13 spin-polarized electrons in a three-dimensional parabolic dot

N = 13 spin-polarized electrons have H = Σ½(pᵢ² + rᵢ²) + ΣV(rᵢⱼ) on ℝ³, in oscillator units, with V = 2/r for each of 78 pair distances r. This is Hooke's atom with ω = 1/4 in atomic units. E is the ground-state energy.

Bounds are rounded outwards (lower ones down, upper ones up), and the constants in the tangent and Onsager bounds in the safe direction. Gaps come from the printed numbers.

Filling shells gives 1 × 1.5 + 3 × 2.5 + 6 × 3.5 + 3 × 4.5 = 43.5 for V = 0, of which 42 is internal. Keeping fractions x of the internal kinetic energy and y of the trap leaves 42√(xy).

Tangent: convexity in r² gives 1/r ≥ 3/(2 × 3.45) − r²/(2 × 3.45³). Over 78 pairs that uses 13 × 2/3.45³ ≤ 0.63317 of the trap, so E ≥ 1.5 + 42√0.36683 + 234/3.45, at least 94.76.

Pairs: give them 0.2 of the kinetic energy and 0.72 of the trap, as 0.4p²/13 + 0.72r²/26 + 2/r each. Its levels are certified to be at least 0.9645 in odd states. So E ≥ 1.5 + 42√(0.8 × 0.28) + 78 × 0.9645 ≥ 96.60. Giving them everything, as Hall and Post do, yields 93.96.

Onsager: centre a countercharge 13 on the centre of mass, ρ = 0, filling a ball of radius 3.4. Its potential is at least 19.5(1 − ρ²/34.68)/3.4, and its self-energy is 101.4/3.4. Spreading each electron in a ball of radius 3.4/∛13 costs at most 0.9∛13/3.4. As field energy is positive, ΣV + 0.66152 × ½Σρᵢ² ≥ 2 × (44.735 − 8.092) up to rounding, so E ≥ 1.5 + 42√0.33848 + 73.286, at least 99.22.

From above, average the C(10, 3) determinants of least quanta at internal frequency Ω. By relative quanta q, with 1/r in units of √(Ω/2π):
q | pairs | ⟨1/r⟩ | product
1 | 701/16 | 4/3 | 58.417
3 | 235/8 | 1 | 29.375
5 | 77/16 | 5/6 | 4.010
The sum is 91.802, so the energy is 1.5 + 21(Ω + 1/Ω) + 73.247√Ω, and Ω = 0.55 gives E ≤ 105.56.

Relative to the shift 105.56 − 43.5, the gaps are 17% for the tangent, 14% for pairs and 10% for Onsager, so 99.22 ≤ E ≤ 105.56.

For other N:
N | free | tangent point | tangent bound | radius | Onsager | Ω | upper
6 | 16 | 2.85 | 27.35 | 2.85 | 27.41 | 0.66 | 29.59
12 | 39 | 3.35 | 83.15 | 3.3 | 86.67 | 0.56 | 92.35
14 | 48 | 3.5 | 106.88 | 3.45 | 112.38 | 0.54 | 119.36
26 | 108 | 4.1 | 292.07 | 4.05 | 317.34 | 0.45 | 332.55